Electrons at fillings 1/9, 2/7 and 1/2 of graphene's N = 2 Landau level, between two metal gates

Spin-polarized electrons on the infinite plane are confined to graphene's N = 2 Landau level, with ν particles per flux quantum. Lengths are in magnetic lengths ℓ, and energies in e²/ℓ. Metal planes lie at distance 8 on both sides. The pair potential is v(r) = Σⱼ (−1)ʲ/√(r² + 256j²), summed over all integers j, with transform v̂(k) = 2π tanh(8k)/k. The level's form factor is F = 1 − (3/4)x + (1/16)x², with x = k². We bound ε, the least interaction energy per particle less the uniform mean field, in this projected model.

Bounds are rounded outwards: lower ones and their terms down, and upper ones (the trial states' energies) up. Gaps and percentages come from the printed numbers.

The guiding centres Rⱼ have a structure factor s = ⟨|Σⱼ exp(ik·Rⱼ)|²⟩/N ≥ 0, averaged over angles and without the mean density's peak. Write x = k² and [f] = ∫s f exp(−x/2) dx. A particle has on average aₘ = 2ν − 2(−1)ᵐ + [Lₘ] ≥ 0 partners of relative angular momentum m, with Laguerre's Lₘ(x). The statistics make aₘ = 0 for even m. With U = (1 − (3/4)x + (1/16)x²)² v̂/(4π), ε = ε₀ + [U]/2, where ε₀ = −½∫U exp(−x/2) dx = −0.31247, rounded down. Since s ≥ 0, any W ≤ U has [W] ≤ [U]. A certificate is a W whose moment the constraints bound from below. Interval arithmetic proves each inequality for all x > 0.

Those are the pair constraints. For three-fermion operators O, ⟨O†O + OO†⟩ ≥ 0 gives matrix conditions on the same unknowns. T2 is for a pair with odd m and a hole with angular momentum j about it, up to some m + j. Its diagonal is aₘ/4 + [ψ] ≥ 1, where ψ = 2(i!/(i + l)!) xˡ Lᵢ⁽ˡ⁾(x)² exp(−x/2), i = min(m, j) and l = |m − j|. T1 is for three particles, up to some total angular momentum, and starts with 3a₁ + a₃ ≥ 16 − 16/(3ν).

ν = 1/9.
W = 0.215L₀ + 0.1033L₁ + 0.1189L₂ + 0.0915L₃ + 0.0532L₄ + 0.022L₅ + 0.0089L₆ + 0.0033L₇ = 0.6161 − 1.0149x + 1.1354x²/2 − 0.8178x³/6 + 0.4122x⁴/24 − 0.1447x⁵/120 + 0.032x⁶/720 − 0.0033x⁷/5040 ≤ U

x | 0.5 | 1 | 2 | 3.9 | 7 | 9.5 | 15
U | 0.2902 | 0.0488 | 0.0221 | 0.2404 | 0.2665 | 0.0381 | 1.876
W | 0.2346 | 0.0486 | 0.0057 | 0.2403 | 0.2386 | 0.0339 | 1.295

So [W] = 0.3518 − 1.2322ν + 0.1033a₁ + 0.0915a₃ + 0.022a₅ + 0.0033a₇, and ε ≥ −0.31247 + 0.10744 = −0.20503.

ν = 2/7.
W = 0.0711L₀ + 0.046L₂ + 0.0411L₃ + 0.0212L₄ + 0.0031L₅ = 0.1825 − 0.3156x + 0.3275x²/2 − 0.1569x³/6 + 0.0367x⁴/24 − 0.0031x⁵/120 ≤ U

x | 0.5 | 1 | 1.8 | 4 | 6.7 | 10 | 15.5
U | 0.2902 | 0.0488 | 0.0081 | 0.2500 | 0.2872 | 0.0099 | 2.448
W | 0.0625 | 0.0060 | 0.0080 | 0.2315 | 0.2864 | −0.0402 | 2.404

So [W] = 0.1882 − 0.365ν + 0.0411a₃ + 0.0031a₅, and ε ≥ −0.31247 + 0.04195 = −0.27052.

ν = 1/2. Use T2 for m = 1 and j = 1, with ψ = 2(1 − x)² exp(−x/2). The optimum with pair constraints alone violates it, with a₁/4 + [ψ] = 0.875.
W = 0.1042L₀ + 0.110375L₁ + 0.0641L₂ + 0.0301L₃ + 0.0124L₄ − 0.0003L₆ + 0.1331ψ = 0.320875 − 0.376675x + 0.2243x²/2 − 0.0737x³/6 + 0.0079x⁴/24 + 0.0018x⁵/120 − 0.0003x⁶/720 + 0.1331ψ ≤ U

x | 0.5 | 1 | 1.4 | 2 | 2.7 | 4 | 7 | 9.9
U | 0.2902 | 0.0488 | 0.0022 | 0.0221 | 0.0986 | 0.2500 | 0.2665 | 0.0142
W | 0.2109 | 0.0444 | 0.0021 | 0.0215 | 0.0986 | 0.2446 | 0.2491 | 0.0106

So [W] ≥ 0.02914 + 0.0044a₃ + 0.1331(a₁/4 + [ψ] − 1) + 0.0257(3a₁ + a₃ − 16/3), and ε ≥ −0.31247 + 0.01457 = −0.29790.

Upper bounds come from Hartree–Fock states. Uniform occupation gives νε₀, and each density wave adds its direct energy less its exchange. Laughlin's 1/p state has aₘ = 0 for m < p, so its energy is at most the largest that the constraints then allow.

State | ν = 1/9 | ν = 2/7 | ν = 1/2
uniform occupation | −0.0347 | −0.0892 | −0.1562
stripes | −0.1527 (period 6.5) | −0.2176 (period 5.5) | −0.2556 (period 5.6)
triangular Wigner crystal | −0.1890 | −0.2256 | −0.2305
triangular crystal of 2-particle bubbles | −0.1028 | −0.2335 | −0.2523
Laughlin fluid | 0.0509 (1/9) | 0.2286 (1/3 with quasiholes) | –
triangular crystal of 3-particle bubbles | – | −0.1926 | −0.2538
triangular crystal of 4-particle bubbles | – | −0.1435 | −0.2457
domains of Laughlin's 1/3 and 2/3 | – | – | 0.1435

Optimized lower bounds follow, first from the pair constraints up to a given m, and last with one group of them left out.

Constraints | ν = 1/9 | ν = 2/7 | ν = 1/2 | Time
s ≥ 0 alone | −0.3125 | −0.3125 | −0.3125 | –
m ≤ 1 | −0.3125 | −0.3125 | −0.3125 | 0.03 s
m ≤ 3 | −0.2794 | −0.2974 | −0.3113 | 0.05 s
m ≤ 5 | −0.2186 | −0.2703 | −0.3059 | 0.05 s
m ≤ 7 | −0.2047 | −0.2703 | −0.3038 | 0.06 s
m ≤ 11 | −0.1970 | −0.2700 | −0.3038 | 0.07 s
m ≤ 15 | −0.1961 | −0.2696 | −0.3037 | 0.09 s
m ≤ 19 | −0.1961 | −0.2695 | −0.3036 | 0.1 s
pairs and T1 to 15 | −0.1961 | −0.2695 | −0.2883 | 0.2 s
pairs and T2 to 4 | −0.1961 | −0.2695 | −0.2975 | 0.1 s
pairs and T2 to 10 | −0.1961 | −0.2664 | −0.2863 | 0.4 s
pairs and T1 to 15 and T2 to 16 | −0.1960 | −0.2613 | −0.2831 | 1.8 s
m ≤ 19 without the statistics' zeros | −0.1961 | −0.2700 | −0.3049 | –
m ≤ 19 without aₘ ≥ 0 | −0.3099 | −0.3104 | −0.3111 | –

With gaps relative to the best trial state's gain over uniform occupation:
At ν = 1/9, −0.1960 ≤ ε ≤ −0.1890 (4.5%); T1 and T2 close 1.4% of the gap that pairs leave.
At ν = 2/7, −0.2613 ≤ ε ≤ −0.2335 (19%); T1 and T2 close 23% of the gap that pairs leave.
At ν = 1/2, −0.2831 ≤ ε ≤ −0.2556 (28%); T1 and T2 close 43% of the gap that pairs leave.

The first amplitudes at the relaxations' optima are uncertified, and 0 means under 0.0005.

m | 1 | 3 | 5 | 7
pseudopotential Vₘ | 0.316 | 0.264 | 0.163 | 0.119
ν = 1/9: aₘ with pair constraints | 0 | 0 | 0 | 0
with T1 and T2 | 0 | 0 | 0 | 0
in the best trial state | 0 | 0.0007 | 0.01 | 0.06
ν = 2/7: aₘ with pair constraints | 0.42 | 0 | 0 | 5.54
with T1 and T2 | 0.51 | 0 | 1.27 | 1.45
in the best trial state | 1.01 | 0.14 | 0.59 | 1.18
ν = 1/2: aₘ with pair constraints | 1.83 | 0 | 2.96 | 3.82
with T1 and T2 | 1.66 | 0.75 | 2.96 | 1.81
in the best trial state | 1.77 | 1.32 | 1.85 | 2.26